An acceptor in a spherical valence band without spin–orbit coupling under uniaxial strain

The Luttinger parameters are γ₁ = 1 and γ₂ = γ₃ = 0.4. With spin-1 matrices J, in effective atomic units, H = 1.3p² − 1.2(p·J)² − 0.05J_z² − 1/r. Enclose E, the lowest level with F_z = L_z + J_z = 0 and even parity, in the 3D continuum.

Bounds are rounded outwards (lower ones down, upper ones up). Gaps and percentages come from the printed numbers.

The bands' inverse masses are 0.2 and 2.6. At p = 0 the states J_z = 1, 0, −1 have energies −0.05, 0 and −0.05, so the lowest edge is E₀ = −0.05. The kinetic energy is ½p·Gp for a 9×9 matrix G, whose symmetric choice has eigenvalues −1 (×3), 1.4 (×5) and 5. The momenta commute, so 1.2iε_abc J_c can be added to G_ab for free, which makes them 0.2 (×8) and 7.4.

The kinetic energy is at least 0.1p², and the sector's lowest Coulomb level has n = 1, so E ≥ −1/(2·0.2·1²) − 0.05 ≥ −2.550. From above, the trial function e^(−λr) with nℓ, m, spin = 1s, 0, 0 has ⟨H⟩ = 0.5λ² − λ, and λ = 1 gives E ≤ −0.5.

To prove E ≥ ε, show that H − ε has no negative eigenvalue. For a share t of the kinetic energy, write H − ε = [t(p² + λ²)/2 − 1/r] + W. The bracket is diagonal in the Sturmians, which are Coulomb functions with the common exponent λ and ⟨1/r⟩ = 1. Its entries are tλn − 1, with n = radial nodes + ℓ + 1, so only the first few are negative. W is a sum of squares ‖Xψ‖². Projecting each Xψ on a few Sturmians can only lower it, and leaves a finite matrix (Bazley–Fox).

Take t = 0.19, λ = 4.3 and ε = −1.807, so that W = ½p·(G − 0.19)p + diag(0.00045, 0.05045, 0.00045). Drop the last term, which is positive. Let c₁ to c₁₀ be ψ's coefficients on (nℓ, m, spin) = (1s, 0, 0), (2s, 0, 0), (3s, 0, 0), (3d, 1, −1), (3d, 0, 0), (3d, −1, 1), (4s, 0, 0), (4d, 1, −1), (4d, 0, 0), (4d, −1, 1). The bracket is nonnegative on all others, and on these it gives
  −0.183c₁² + 0.634c₂² + 1.451c₃² + 1.451c₄² + 1.451c₅² + 1.451c₆² + 2.268c₇² + 2.268c₈² + 2.268c₉² + 2.268c₁₀².
Projected on n ≤ 3, the term in p·(G − t)p adds
  1.567(c₁ + (√2/3)c₂ − (√3/3)c₃ + (80√2/81)c₄ − 1.613c₅ + (80√2/81)c₆ − (1/3)c₇ + (80√3/243)c₈ − 0.6584c₉ + (80√3/243)c₁₀)²
  + 1.742(c₂ − (√2/2)c₇ + (40√6/81)c₈ − (80√2/81)c₉ + (40√6/81)c₁₀)²
  + 0.06402(c₄ − (80√3/201)c₅ + (40/67)c₆ + (√6/6)c₈ − 0.2814c₉ + (20√6/201)c₁₀)²
  + 0.04634(c₅ − 0.3838c₆ + (√6/6)c₉ − 0.1567c₁₀)²
  + 0.03438(c₆ + (√6/6)c₁₀)²
  + 0.05335(c₈ − (80√3/201)c₉ + (40/67)c₁₀)²
  + 0.03861(c₉ − 0.3838c₁₀)²
  + 0.02865(c₁₀)².
The sum has the diagonal 1.38, 2.72, 1.97, 4.57, 5.60, 4.57, 3.31, 5.39, 6.42, 5.39. Eliminating c₁₀ down to c₁ gives the pivots 5.39, 4.05, 3.04, 2.47, 4.14, 2.74, 1.99, 1.52, 0.993, 0.016. With no negative pivots, E ≥ −1.807.

Now every square is projected on n ≤ N + 1 and ℓ ≤ max ℓ + 1. The upper bound is Rayleigh–Ritz's on n ≤ N, with its own λ, and both are checked in interval arithmetic.
N | max ℓ | functions | λ | t | lower | upper | gap/binding | seconds, given λ
1 | 0 | 1 | 4 | 0.198 | −1.74 | −0.5 | 0.79 | 0.2
2 | 1 | 2 | 4 | 0.198 | −1.70 | −0.5 | 0.76 | 0.2
3 | 2 | 6 | 4 | 0.198 | −1.641 | −1.532 | 0.069 | 0.2
5 | 4 | 17 | 4 | 0.197 | −1.6290 | −1.599 | 0.019 | 0.2
7 | 5 | 31 | 4 | 0.196 | −1.6252 | −1.6152 | 0.0064 | 0.2
10 | 6 | 64 | 4 | 0.196 | −1.6230 | −1.6190 | 0.0025 | 0.2
14 | 7 | 104 | 4 | 0.196 | −1.62192 | −1.62067 | 8.0e-4 | 0.3
20 | 8 | 200 | 4 | 0.196 | −1.62146 | −1.62106 | 2.5e-4 | 0.5
28 | 10 | 358 | 4 | 0.196 | −1.62128 | −1.621140 | 8.9e-5 | 0.7
40 | 13 | 634 | 4 | 0.196 | −1.621203 | −1.621156 | 3.0e-5 | 3
The binding energy obeys 1.571156 ≤ E₀ − E ≤ 1.571203, and relative gaps use its lower end. The earlier lower bounds fall short of the best upper one by 59% (heaviest mass) and 12% (the worked projection).

Keeping only the lowest angular momenta, at N = 20 and the same λ, with t searched afresh:
max ℓ | its weight in ψ at N = 40 (uncertified) | lower | upper
0 | 0.76894 | −1.63 | −0.4
2 | 0.23105 | −1.62146 | −1.62104
4 | 7.2e-6 | −1.62146 | −1.62106
6 | 1.9e-10 | −1.62146 | −1.62106

The best Ritz function's moments (uncertified), with the first trial's in brackets, are ⟨1/r⟩ ≈ 3.23 (1.00), ⟨r⟩ ≈ 0.522 (1.50), ⟨p²⟩ ≈ 15.2 (1.00) and ⟨J_z²⟩ ≈ 0.141 (0).

Varying the coefficient of J_z²:
coefficient of J_z² | E₀ | binding at least | at most
0 | 0 | 1.6141 | 1.6144
−0.025 | −0.025 | 1.5926 | 1.5928
−0.05 | −0.05 | 1.5711 | 1.5713
−0.1 | −0.1 | 1.5282 | 1.5284
−0.2 | −0.2 | 1.4428 | 1.4431

The sector's lowest level of H + gJ_z² is concave in g, and its slope is the mean ⟨J_z²⟩. So the chords between lower bounds at ±g and E ≤ −1.621156 enclose that mean.
g | lower at g | lower at −g | mean ≥ | ≤
0.01 | −1.619798 | −1.622618 | 0.135 | 0.147
0.002 | −1.620922 | −1.621491 | 0.117 | 0.168
0.0002 | −1.621175 | −1.621237 | −0.10 | 0.41